Sums of squares for a spin-½ chain with XXZ, ZXX, YZY and YY terms

Each site n ∈ ℤ has a spin ½, with Pauli matrices Xₙ, Yₙ, Zₙ, and

H = Σₙ [XₙXₙ₊₁Zₙ₊₂ + ZₙXₙ₊₁Xₙ₊₂ − 0.25 YₙZₙ₊₁Yₙ₊₂ − 0.75 YₙYₙ₊₁].

Bound the ground-state energy per site, e, by writing H as a constant plus squares.

Bounds are rounded outwards (lower ones down, upper ones up). Gaps come from the printed numbers.

Term by term, e ≥ −3. Anticommuting terms do better, with a term shared among its translates where that helps: (X₁X₂Z₃ − 0.25Y₂Z₃Y₄ − 0.75Y₃Y₄)² = 1.625 and ((1/3)Z₁X₂X₃ + (1/3)Z₂X₃X₄ + (1/3)Z₃X₄X₅)² = 1/3, so e ≥ −√1.625 − √(1/3) ≥ −1.853.

A square A†A has a nonnegative mean, and a Pauli string's lies in [−1, 1]. Write ≃ for equality once summed over translates.
A = 11 + Y₂Y₃ − 6Y₃Y₄ + 5X₁X₂Z₃ + 3Z₁X₂X₃ + 2X₂X₃Z₄ + 2X₃X₄Z₅ − Y₃Z₄Y₅ has A†A = 201 + 22Y₂Y₃ − 132Y₃Y₄ + 30Y₁Y₃ − 12Y₂Y₄ + 12Z₁Z₄ + 110X₁X₂Z₃ + 10X₁Z₂X₃ + 66Z₁X₂X₃ − 6Z₁Z₂Z₃ + 44X₂X₃Z₄ − 24X₂Z₃X₄ − 4Z₂Z₃Z₄ + 44X₃X₄Z₅ − 22Y₃Z₄Y₅ + 24Z₃Z₄Z₅ − 2Y₂Z₄Y₅ + 12Z₁X₂X₄Z₅ ≃ 201 − 110Y₁Y₂ + 18Y₁Y₃ + 12Z₁Z₄ + 198X₁X₂Z₃ − 14X₁Z₂X₃ − 22Y₁Z₂Y₃ + 66Z₁X₂X₃ + 14Z₁Z₂Z₃ − 2Y₁Z₃Y₄ + 12Z₁X₂X₄Z₅.
B = 11 − 5Y₂Y₃ + Y₃Y₄ − 2Y₁Z₂Y₃ + 2Z₁X₂X₃ + 3Z₂X₃X₄ + 3X₃X₄Z₅ + 5Z₃X₄X₅ has B†B = 198 − 110Y₂Y₃ + 22Y₃Y₄ − 10Y₂Y₄ + 30Y₃Y₅ + 18Z₂Z₅ − 44Y₁Z₂Y₃ + 44Z₁X₂X₃ + 20Z₁Z₂Z₃ − 30X₂Z₃X₄ + 66Z₂X₃X₄ − 6Z₂Z₃Z₄ + 66X₃X₄Z₅ + 10X₃Z₄X₅ + 110Z₃X₄X₅ − 6Z₃Z₄Z₅ − 4Y₁Z₂Y₄ + 12Z₁X₂X₄Z₅ ≃ 198 − 88Y₁Y₂ + 20Y₁Y₃ + 18Z₁Z₄ + 66X₁X₂Z₃ − 20X₁Z₂X₃ − 44Y₁Z₂Y₃ + 220Z₁X₂X₃ + 8Z₁Z₂Z₃ − 4Y₁Z₂Y₄ + 12Z₁X₂X₄Z₅.
C = 11Y₂Y₃ − 11Y₃Y₄ − Y₁Z₂Y₃ + 10Z₁X₂X₃ − 6X₂X₃Z₄ + 6Z₂X₃X₄ − 10X₃X₄Z₅ + Y₃Z₄Y₅ has C†C = 516 − 314Y₂Y₄ − 120Z₁Z₄ − 120Z₂Z₅ − 220Z₁Z₂Z₃ + 264X₂Z₃X₄ + 264Z₂Z₃Z₄ − 220Z₃Z₄Z₅ + 22Y₁Z₂Y₄ + 22Y₂Z₄Y₅ + 12Y₁Y₂Z₃Z₄ + 12Z₂Z₃Y₄Y₅ − 2Y₁Z₂Z₄Y₅ − 200Z₁X₂X₄Z₅ ≃ 516 − 314Y₁Y₃ − 240Z₁Z₄ + 264X₁Z₂X₃ − 176Z₁Z₂Z₃ + 22Y₁Z₂Y₄ + 22Y₁Z₃Y₄ + 12Y₁Y₂Z₃Z₄ + 12Z₁Z₂Y₃Y₄ − 2Y₁Z₂Z₄Y₅ − 200Z₁X₂X₄Z₅.
The summand of H is then ≃ 0.00393 A†A + 0.00337 B†B + 0.00044 C†C − 1.68423 − 0.02114 Y₁Y₂ + 0.00002 Y₁Y₃ − 0.00222 Z₁Z₄ − 0.00056 X₁X₂Z₃ + 0.00626 X₁Z₂X₃ − 0.01526 Y₁Z₂Y₃ − 0.00078 Z₁X₂X₃ − 0.00454 Z₁Z₂Z₃ + 0.0038 Y₁Z₂Y₄ − 0.00182 Y₁Z₃Y₄ − 0.00528 Y₁Y₂Z₃Z₄ − 0.00528 Z₁Z₂Y₃Y₄ + 0.00088 Y₁Z₂Z₄Y₅ + 0.0004 Z₁X₂X₄Z₅, so e ≥ −1.75247, after subtracting the sizes of the leftover strings.

Matrix-product states of bond dimension χ give e ≤ −1.319 (χ = 2), −1.431 (χ = 4), −1.468 (χ = 8), −1.474 (χ = 16) and −1.476 (χ = 32). From its unrounded means, the best has ⟨A†A⟩ = 24.2, ⟨B†B⟩ = 25.4 and ⟨C†C⟩ = 107. With their weights these contribute 0.095 + 0.086 + 0.047 = 0.228 to its excess of about 0.276 over −1.75247, and the leftover strings the rest. The best product state found has −0.770, which puts the correlation energy at about 0.706. Gaps to −1.476 below are fractions of that.

A semidefinite program finds the best squares built from all strings, of limited length, in a window of sites, with leftover terms of H bounded by their size:

most factors | most sites spanned | window | strings | e ≥ | gap | time
1 | 1 | 4 | 13 | −3 | 216% | 0.01 s
1 | 1 | 12 | 37 | −3 | 216% | 0.02 s
2 | 2 | 4 | 40 | −1.983 | 72% | 0.02 s
2 | 2 | 10 | 112 | −1.824 | 49% | 0.09 s
2 | 3 | 6 | 100 | −1.706 | 33% | 0.07 s
3 | 3 | 4 | 112 | −1.708 | 33% | 0.06 s
3 | 3 | 6 | 208 | −1.689 | 30% | 0.5 s
2 | 3 | 10 | 184 | −1.658 | 26% | 0.4 s
3 | 3 | 8 | 304 | −1.582 | 15% | 4 s
3 | 4 | 6 | 397 | −1.689 | 30% | 2 s

So −1.582 ≤ e ≤ −1.476. The lower bound comes from the row (3, 3, 8), by a separate certificate that is not printed. The row (2, 3, 10) falls from −1.658 to −1.712 when the squares may not use Xₙ anywhere, −1.693 without ZₙYₙ₊₁, −1.693 without YₙZₙ₊₁, −1.686 without ZₙXₙ₊₁, −1.686 without XₙZₙ₊₁, −1.680 without XₙXₙ₊₂, −1.671 without XₙYₙ₊₁ and −1.671 without YₙXₙ₊₁. Other strings, which it uses no more than these, were not tested.

uncertified mean | best row's optimum | trial state
XₙXₙ₊₁Zₙ₊₂ | −0.523 | −0.474
ZₙXₙ₊₁Xₙ₊₂ | −0.523 | −0.474
YₙZₙ₊₁Yₙ₊₂ | 0.078 | 0.088
YₙYₙ₊₁ | 0.687 | 0.675
YₙYₙ₊₂ | 0.414 | 0.399
ZₙZₙ₊₃ | 0.226 | 0.178
XₙZₙ₊₁Xₙ₊₂ | −0.519 | −0.469
ZₙZₙ₊₁Zₙ₊₂ | 0.510 | 0.467
YₙZₙ₊₁Yₙ₊₃ | 0.056 | 0.063